Gap of a valence-bond solid of spins 3/2 and 1

An infinite chain repeats the sites A, B, C, D, E, of spins 3/2, 1, 1, 1, 3/2. H = Σhᵢ has P(5/2) on AB, 3P(2) on BC, 2P(2) on CD, 3P(5/2) on DE and 3P(2) + 3P(3) on EA, where P(J) projects two neighbours on total spin J. Bound the bulk gap Δ.

All bounds are rounded outwards (lower ones down, upper ones up). The percentage width comes from the printed bounds, as does the percentage after “at least”, which is rounded down.

The ground state Ω has n = 1, 1, 1, 1, 2 spin-½ singlets on AB, BC, CD, DE, EA, which caps J at 3/2, 1, 1, 3/2, 1, and is unique by the AKLT argument. With x = Sᵢ·Sᵢ₊₁:
AB: J = 1/2, 3/2, 5/2 has x = −5/2, −1, 3/2, so h = (2x + 5)(x + 1)/20
BC: J = 0, 1, 2 has x = −2, −1, 1, so h = (x + 2)(x + 1)/2
CD: J = 0, 1, 2 has x = −2, −1, 1, so h = (x + 2)(x + 1)/3
DE: J = 1/2, 3/2, 5/2 has x = −5/2, −1, 3/2, so h = 3(2x + 5)(x + 1)/20
EA: J = 0, 1, 2, 3 has x = −15/4, −11/4, −3/4, 9/4, so h = −(4x + 15)(4x + 11)(x − 3)/120

Upper bounds. The single mode ΣuᵢSᵢᶻΩ is orthogonal to Ω. Sᵢᶻ raises a bond's total spin J by at most 1, so the bond costs K|uᵢ − uᵢ₊₁|², with K the product of the top J's probability, the mean squared matrix element and the first penalty. Correlations are ⟨SᵢᶻSⱼᶻ⟩ = (Sᵢ+1)(Sⱼ+1)/3 times −n/(n+2) for each bond between.
bond | J: probability | squared element | K | −n/(n+2)
AB | 1/2: 4/9, 3/2: 5/9 | 3/2 → 5/2: 3/10 | 1/6 | −1/3
BC | 0: 1/3, 1: 2/3 | 1 → 2: 5/18 | 5/9 | −1/3
CD | 0: 1/3, 1: 2/3 | 1 → 2: 5/18 | 10/27 | −1/3
DE | 1/2: 4/9, 3/2: 5/9 | 3/2 → 5/2: 3/10 | 1/2 | −1/3
EA | 0: 3/8, 1: 5/8 | 1 → 2: 2/3 | 5/4 | −1/2
For uᵢ = (−1)ⁱ a cell has energy 307/27 and squared norm 6728/483, so Δ ≤ 0.817. Multiplying uᵢ by 3, 3, −2, 3, −2 on A, B, C, D, E changes these to 937/108 and 30713/1932, so Δ ≤ 0.546. Optimizing a plane wave that alters Ω's matrix-product tensors on 1, 2, 3, 4 sites (13, 42, 124, 372 parameters, 0.4 s) gives Δ ≤ 0.544, 0.5183, 0.5166, 0.5164 at a phase per cell of π. On 3 sites, waves with Sᶻ = 0, 1, 2 give 0.5166, 0.5166, 1.49.

On three sites the penalized spins of the two bonds overlap by 6j symbols. The lowest sectors of h₁ + h₂ with several states in which both bonds can be penalized:
sites | total spin | bond spins | overlaps | least nonzero level
ABC | 3/2 | 5/2 × 2 | [[√5/10]] | 20E² − 80E + 57 = 0, E = (20 − √115)/10
ABC | 5/2 | 5/2 × 2 | [[√30/10]] | 10E² − 40E + 21 = 0, E = (20 − √190)/10
BCD | 1 | 2 × 2 | [[1/6]] | 6E² − 30E + 35 = 0, E = (15 − √15)/6
BCD | 2 | 2 × 2 | [[1/2]] | 2E² − 10E + 9 = 0, E = (5 − √7)/2
CDE | 3/2 | 2 × 5/2 | [[√5/10]] | 10E² − 50E + 57 = 0, E = (25 − √55)/10
CDE | 5/2 | 2 × 5/2 | [[√30/10]] | 5E² − 25E + 21 = 0, E = (25 − √205)/10
DEA | 1 | 5/2 × 2 | [[√5/10]] | 20E² − 120E + 171 = 0, E = (30 − 3√5)/10
DEA | 2 | 5/2 × 2,3 | [[√35/10,√2/10]] | (E − 3)(100E² − 600E + 567) = 0, E = (30 − 3√37)/10
DEA | 3 | 5/2 × 2,3 | [[2√5/5,√5/5]] | 3
EAB | 1 | 2 × 5/2 | [[√5/10]] | 20E² − 80E + 57 = 0, E = (20 − √115)/10
EAB | 2 | 2,3 × 5/2 | [[√35/10], [√2/10]] | (E − 3)(100E² − 400E + 189) = 0, E = (20 − √211)/10
EAB | 3 | 2,3 × 5/2 | [[2√5/5], [√5/5]] | 3
Over all sectors, listed or not, the nonzero levels are at least 0.6215 on ABC; 1.1771 on BCD; 1.0682 on CDE; 1.1751 on DEA; 0.5474 on EAB. As H² ≥ Σ(hᵢ + hᵢ₊₁)² − Σhᵢ², and h² is at most its largest weight times h, H² ≥ γH holds with γ, set by EA, equal to 1.1751 + 0.5474 − 3, which is not positive.

Lower bounds. Let εₘ be the least nonzero level of m consecutive terms with open ends. Terms more than 1 apart commute, so their products are ≥ 0, and ‖h‖ ≤ 3. Squaring the block and adding its translates, as Knabe did, then gives Δ ≥ (mεₘ − 3)/(m − 1). Gosset and Mozgunov's weights j(m + 1 − j) on the terms give (28/27)(ε₆ − 9/28) at m = 6. More flexibly, a semidefinite program makes Σᵢⱼhᵢhⱼ/(m − |i − j|) − γΣhᵢ/m + Y⊗1 − 1⊗Y ≥ 0 on the block, where Y acts on the excited states of m − 1 terms, within each total spin. Over all translates Y cancels and only distant products are missing, so H² ≥ γH and Δ ≥ γ.
m | largest matrix | εₘ ≥ | its total spin and sites | Knabe | Gosset–Mozgunov | unknowns in Y | γ | seconds
2 | 3 | 0.5474 | 2, EAB | none | none | 6 | fails (≈ −0.27) | 0.04
3 | 8 | 0.5144 | 2, EABC | none | none | 49 | 0.418 | 0.1
4 | 21 | 0.5188 | 2, EABCD | none | none | 382 | 0.5071 | 0.4
5 | 66 | 0.5153 | 5/2, EABCDE | none | 0.0948 | 3099 | 0.5149 | 8
6 | 220 | 0.5160 | 1, EABCDEA | 0.0192 | 0.201 | – | not run | 0.5

What mattered at m = 4. Each version of that inequality is limited by a worst block state (uncertified), whose products at distance 0, 1, … add up to about the best γ, in units of its energy. With Y = 0 it has 10, 21, 62, 7% of its energy on successive terms, whereas Y forces equal shares, on average over where the block starts.
version | % of its energy in the leading parts of h | products by distance | γ
Y = 0 | AB(5/2): 62, EA(2): 20, DE(5/2): 11, BC(2): 7, the rest: <1 | 1.768, −1.670, 0.137, 0.002 | 0.235
no products beyond distance 1 | AB(5/2): 48, EA(2): 17, DE(5/2): 13, CD(2): 11, the rest: 11 | 1.922, −1.682 | 0.240
full | AB(5/2): 69, EA(2): 12, BC(2): 7, DE(5/2): 6, the rest: 6 | 1.562, −1.153, 0.095, 0.004 | 0.5071

So 0.5149 ≤ Δ ≤ 0.5164, a width of 0.29% of the upper bound. The bound from the best explicit u above is too high by at least 5.7%.